Counting the levels of a rounded cone

In the continuum in three dimensions, H = −∇² + V(r) (ħ = 1, mass ½), with V(r) = 5√(1 + r²). For E = 20, 17 and 13, limit the number N(ℓ) of levels below E with angular momentum ℓ, and the total Σ(2ℓ + 1)N(ℓ).

Limits and their constants are rounded outwards to the digits shown (lower ones down, upper ones up), before being turned into whole counts. The tables' limits and the percentages come from the printed numbers.

In t = ln r, N(ℓ) counts the levels of −d²/dt² − q below −λ², where λ = ℓ + ½ and q = r²(E − V). At E = 20, q = 5r²(4 − √(1 + r²)), which peaks at r ≈ 2.6 and vanishes at 3.87. As q ≤ 41.05 ≤ 6.5², only ℓ ≤ 5 can count (Hardy). Each nodal interval needs its own share of ∫q₊^p dt, where q₊ = max(q, 0) (Bargmann for p = 1, otherwise Glaser–Martin–Grosse–Thirring):
∫q₊ dt ≈ 45.000, times 1/2, gives N ≤ 22.51/λ
∫q₊² dt ≈ 1248.8, times 3/16, gives N ≤ 234.2/λ³
∫q₊⁴ dt ≈ 1454300, times 945/8192, gives N ≤ 167800/λ⁷
∫√q₊ dt ≈ 10.814, times 2/π, gives N ≤ 6.89, as V is monotonic (Calogero–Cohn)
Solvable wells in t, with y ∝ r^b, give both limits. Morse's c + A(2y − y²) has ⌈(√A − √(λ² − c))/|b| − ½⌉ levels. A negative count means none. Interval arithmetic proves:
(a) Aimed at ℓ = 0, y = (r/2.6)² allows q ≥ 41(2y − y²), so N ≥ ⌈2.701 − λ/2⌉.
(b) Aimed at ℓ = 0, y = (r/2.6)^(3/2) allows q ≤ 0.05 + 41(2y − y²), so N ≤ ⌈3.769 − 2√(λ² − 0.05)/3⌉.
The table has the three integral limits that depend on λ, which are to be rounded down, and the lettered ones, which are to be rounded up. Then come the range that all the limits prove, Calogero and Cohn's included, and the true N from a validated node count.
ℓ | p=1 | p=2 | p=4 | (a) | (b) | proved | N
0 | 45.1 | 1880 | 21500000 | 2.45 | 3.48 | 3–4 | 3
1 | 15.1 | 69.4 | 9830 | 1.95 | 2.79 | 2–3 | 3
2 | 9.01 | 14.99 | 275 | 1.45 | 2.11 | 2–3 | 2
3 | 6.44 | 5.47 | 26.1 | 0.95 | 1.45 | 1–2 | 2
4 | 5.01 | 2.58 | 4.50 | 0.45 | 0.78 | 1 | 1
5 | 4.10 | 1.41 | 1.11 | −0.05 | 0.11 | 0–1 | 1
The total, 56, is bracketed by 3 + 6 + 10 + 7 + 9 = 35 and 4 + 9 + 15 + 14 + 9 + 11 = 62. For ℓ ≤ 5, Bargmann alone allows 266, and all the integrals 118. Numerically, as λ rises from ½, N drops at λ ≈ 1.84, 3.71 and 5.52. These have Σλ ≈ 11.07 and Σλ³ ≈ 225.5, which are 49% and 96% of their Lieb–Thirring limits, 22.51 and 234.2.

At E = 17, q = 17r² − 5r²√(1 + r²), which peaks at r ≈ 2.2 and vanishes at 3.25. As q ≤ 23.81 ≤ 5.5², only ℓ ≤ 4 can count. The integrals are about 25.920001, 416.93, 163270 and 8.1879, so N ≤ 12.97/λ, 78.18/λ³, 18840/λ⁷ and 5.22.
(a) Aimed at ℓ = 0, y = (r/2.2)² allows q ≥ 23(2y − y²), so N ≥ ⌈1.897 − λ/2⌉.
(b) Aimed at ℓ = 0, y = (r/2.2)^(3/2) allows q ≤ 24(2y − y²), so N ≤ ⌈2.766 − 2λ/3⌉.
ℓ | p=1 | p=2 | p=4 | (a) | (b) | proved | N
0 | 25.94 | 626 | 2420000 | 1.64 | 2.44 | 2–3 | 2
1 | 8.65 | 23.2 | 1110 | 1.14 | 1.77 | 2 | 2
2 | 5.19 | 5.01 | 30.9 | 0.64 | 1.10 | 1–2 | 1
3 | 3.71 | 1.83 | 2.93 | 0.14 | 0.44 | 1 | 1
4 | 2.89 | 0.86 | 0.51 | −0.36 | −0.23 | 0 | 0
The total, 20, is bracketed by 2 + 6 + 5 + 7 = 20 and 3 + 6 + 10 + 7 = 26.

At E = 13, q = 13r² − 5r²√(1 + r²), which peaks at r ≈ 1.6 and vanishes at 2.40. As q ≤ 9.14 ≤ 3.5², only ℓ ≤ 2 can count. The integrals are about 9.8133, 60.512, 3489.8 and 5.0159, so N ≤ 4.907/λ, 11.35/λ³, 402.6/λ⁷ and 3.20.
(a) Aimed at ℓ = 0, y = (r/1.6)² allows q ≥ 9.1(2y − y²), so N ≥ ⌈1.008 − λ/2⌉.
(b) Aimed at ℓ = 0, y = (r/1.6)^(3/2) allows q ≤ 9.3(2y − y²), so N ≤ ⌈1.534 − 2λ/3⌉.
ℓ | p=1 | p=2 | p=4 | (a) | (b) | proved | N
0 | 9.82 | 90.8 | 51600 | 0.75 | 1.21 | 1–2 | 1
1 | 3.28 | 3.37 | 23.6 | 0.25 | 0.54 | 1 | 1
2 | 1.97 | 0.73 | 0.66 | −0.25 | −0.13 | 0 | 0
The total, 4, is bracketed by 1 + 3 = 4 and 2 + 3 = 5.

Where the rounded working above lands on a short decimal, the bound is taken one unit further out, to allow for the digits not shown.